Moment hierarchy for the transverse-field Ising ferromagnet on the bond-decorated body-centred cubic lattice, h = 2.5

Spins 1/2 with Pauli matrices X, Y, Z sit on the infinite body-centred cubic lattice with an extra site on every bond. Its 3D cell has five sites (A, B1 to B4), and B1(0,0,−1) is B1 shifted by (0,0,−1) cells. Each cell's eight bonds are equivalent, with J = −1: A–B1, A–B1(0,0,−1), A–B2, A–B2(1,0,0), A–B3, A–B3(−1,−1,−1), A–B4, A–B4(0,1,0).
H = Σ J ZᵢZⱼ − h Σ Xᵢ counts each bond once, with h = 2.5. Bound the ground-state energy per site, e.

Bounds and proved ranges are rounded outwards (lower ends down, upper ends up). Gaps and percentages come from the printed numbers.

Let z be the mean of ⟨ZZ⟩ over the bonds and x(A), x(B) those of ⟨X⟩ over each letter's sites. Then e = −1.6 z − 0.5 x(A) − 2x(B). Squares give a first bound. Products are symmetrized, so that anticommuting strings cancel, and a string outside H is bounded by ±1.
Call A site 0 and B1, B2, B3, B4, B1(0,0,−1), B2(1,0,0), B4(0,1,0), B3(−1,−1,−1) sites 1 to 8, with T₁ = Z₀Z₁+Z₀Z₂+Z₀Z₃+Z₀Z₄+Z₀Z₅+Z₀Z₆+Z₀Z₇+Z₀Z₈ and T₂ = X₀. For V = −1.2 + 0.1 T₁ + T₂,
  0 ≤ V² = 1.44 − 0.24 T₁ − 2.4 T₂ + 0.01 T₁² + 0.2 T₁T₂ + T₂².
On average T₁ = 8z, T₂ = x(A), T₁² ≤ 64, T₁T₂ = 0 and T₂² = 1, so −1.92 z − 2.4 x(A) ≥ −3.08.
Call B1 site 0 and A, A(0,0,1) sites 1 to 2, with T₁ = Z₀Z₁+Z₀Z₂ and T₂ = X₀. For V = −1.2 + 0.3 T₁ + T₂,
  0 ≤ V² = 1.44 − 0.72 T₁ − 2.4 T₂ + 0.09 T₁² + 0.6 T₁T₂ + T₂².
On average T₁ = 2z, T₂ = x(B), T₁² ≤ 4, T₁T₂ = 0 and T₂² = 1, so −1.44 z − 2.4 x(B) ≥ −2.8.
Multiplying by 5/24 and 5/6 and adding gives e ≥ −2.9750.

Any state bounds e from above. These repeat a unit along the given cell vectors, perhaps with commuting or disjoint gates on top, so that interval arithmetic can evaluate them on the infinite lattice.
optimized unit | repeated by | e ≤
five unentangled spins | (1,0,0) (0,1,0) (0,0,1) | −2.6833
five spins with 8 commuting gates exp(−iθSᶻSᶻ), one a bond, in local axes | (1,0,0) (0,1,0) (0,0,1) | −2.7043
one 15-site cluster | (1,1,−1) (1,0,1) (0,1,1) | −2.6954
one 15-site cluster joined by three 4-site gates | (1,1,3) (1,0,0) (0,1,0) | −2.7067

The matrix ⟨P†Q⟩ over any list of operators is positive semidefinite in every state. A ground state averaged over symmetries keeps its energy, so entries can be equated under translations and 48 point operations, and many vanish or coincide by spin symmetries and time reversal. Optimizing over the remaining entries, or moments, is a semidefinite program, whose dual certificate is verified in interval arithmetic. Lists are centred on A and B1, with 1 included, and reach is the sum of an operator's sites' distances from the centre, in bonds. For example, with A, B1, B2, B3 as sites 0 to 3, the matrix's real part includes
P \ Q | Z₀ | Z₁ | Z₂ | Z₃ | iY₀
Z₀ | 1 | z | z | z | x(A)
Z₁ | z | 1 | ⟨Z₁Z₂⟩ | ⟨Z₁Z₂⟩ | 0
Z₂ | z | ⟨Z₁Z₂⟩ | 1 | ⟨Z₂Z₃⟩ | 0
Z₃ | z | ⟨Z₁Z₂⟩ | ⟨Z₂Z₃⟩ | 1 | 0
iY₀ | x(A) | 0 | 0 | 0 | 1

rung | operators added (how many at each centre) | moments | e ≥ | relative gap to −2.7067 | uncertified z, x(A), x(B) | seconds
1 | X, Y, Z to reach 1 (27+9); H's own bond strings to reach 1 (8+2) | 21 | −2.8066 | 3.7% | 0.48, 0.64, 0.86 | <0.1
2 | X, Y, Z to reach 2 (51+51); H's own bond strings to reach 3 (16+16) | 103 | −2.7517 | 1.7% | 0.46, 0.63, 0.85 | <0.1
3 | other Pauli strings on bonds to reach 3 (128+128) | 503 | −2.7277 | 0.78% | 0.43, 0.63, 0.86 | 0.5
4 | products of spins two steps apart to reach 2 (324+135) | 1299 | −2.7236 | 0.62% | 0.42, 0.64, 0.86 | 4
5 | X, Y, Z to reach 4 (297+351); H's own bond strings to reach 7 (128+128) | 3454 | −2.7140 | 0.27% | 0.44, 0.59, 0.85 | 43

Starting from rung 4's −2.7236, each group of operators is either dropped or extended by one shell, and the extensions' gains were used to choose rung 5:
operators | e ≥ if dropped | next reach (how many) | moments | e ≥ if extended
X, Y, Z | −2.7253 | 3 (219+93) | 1874 | −2.7161
H's own bond strings | −2.7239 | 5 (72+30) | 1575 | −2.7229
other Pauli strings on bonds | −2.7289 | not run | – | –
products of spins two steps apart | −2.7277 | not run | – | –
Dropping other Pauli strings on bonds costs most, 0.0053 or 31% of that rung's gap. Of the extensions that were run, that of X, Y, Z gains most, 0.0075 or 44% of that rung's gap.

Rung 5 raises the −2.9750 worked out above to −2.7140, with a separate certificate that isn't printed. So −2.7140 ≤ e ≤ −2.7067, which is 0.0234 to 0.0307 below the unentangled state's −2.6833. Quantum Monte Carlo on 1080 sites at temperature 1/10 gives an uncertified −2.7087 ± 0.0007. Minimizing and maximizing a mean under rung 4 and e ≤ −2.7067 bounds it too.
symmetry-averaged mean | rung 5, uncertified | best trial state | proved range
z | 0.442 | 0.455 | 0.279 to 0.560
x(A) | 0.595 | 0.570 | 0.438 to 0.808
x(B) | 0.854 | 0.847 | 0.781 to 0.932
ZZ on A–A(1,0,0) (2 steps) | 0.587 | not run | 0.253 to 0.789
ZZ on A–B1(1,0,0) (3 steps) | 0.383 | not run | 0.159 to 0.539
ZZ on A–B1(−1,0,0) (3 steps) | 0.381 | not run | 0.171 to 0.539
ZZ on A–A(1,1,0) (4 steps) | 0.586 | not run | not run
ZZ on A–A(1,−1,0) (4 steps) | 0.581 | not run | not run

At other values of h, rung 4 and a state with commuting gates, its repeating unit and angles chosen afresh for each row, give these bounds, beside the rung's uncertified means:
h | e ≥ | e ≤ | relative gap | z | x(A) | x(B) | ZZ on A–A(1,0,0)
1 | −1.8035 | −1.8031 | 0.022% | 0.88 | 0.15 | 0.45 | 0.98
1.5 | −2.0388 | −2.0371 | 0.083% | 0.76 | 0.26 | 0.62 | 0.93
2 | −2.3473 | −2.3402 | 0.30% | 0.61 | 0.42 | 0.75 | 0.80
3 | −3.1591 | −3.1323 | 0.86% | 0.26 | 0.82 | 0.94 | 0.25
3.5 | −3.6269 | −3.6136 | 0.37% | 0.19 | 0.89 | 0.97 | 0.12
4.5 | −4.5934 | −4.5886 | 0.10% | 0.12 | 0.94 | 0.98 | 0.05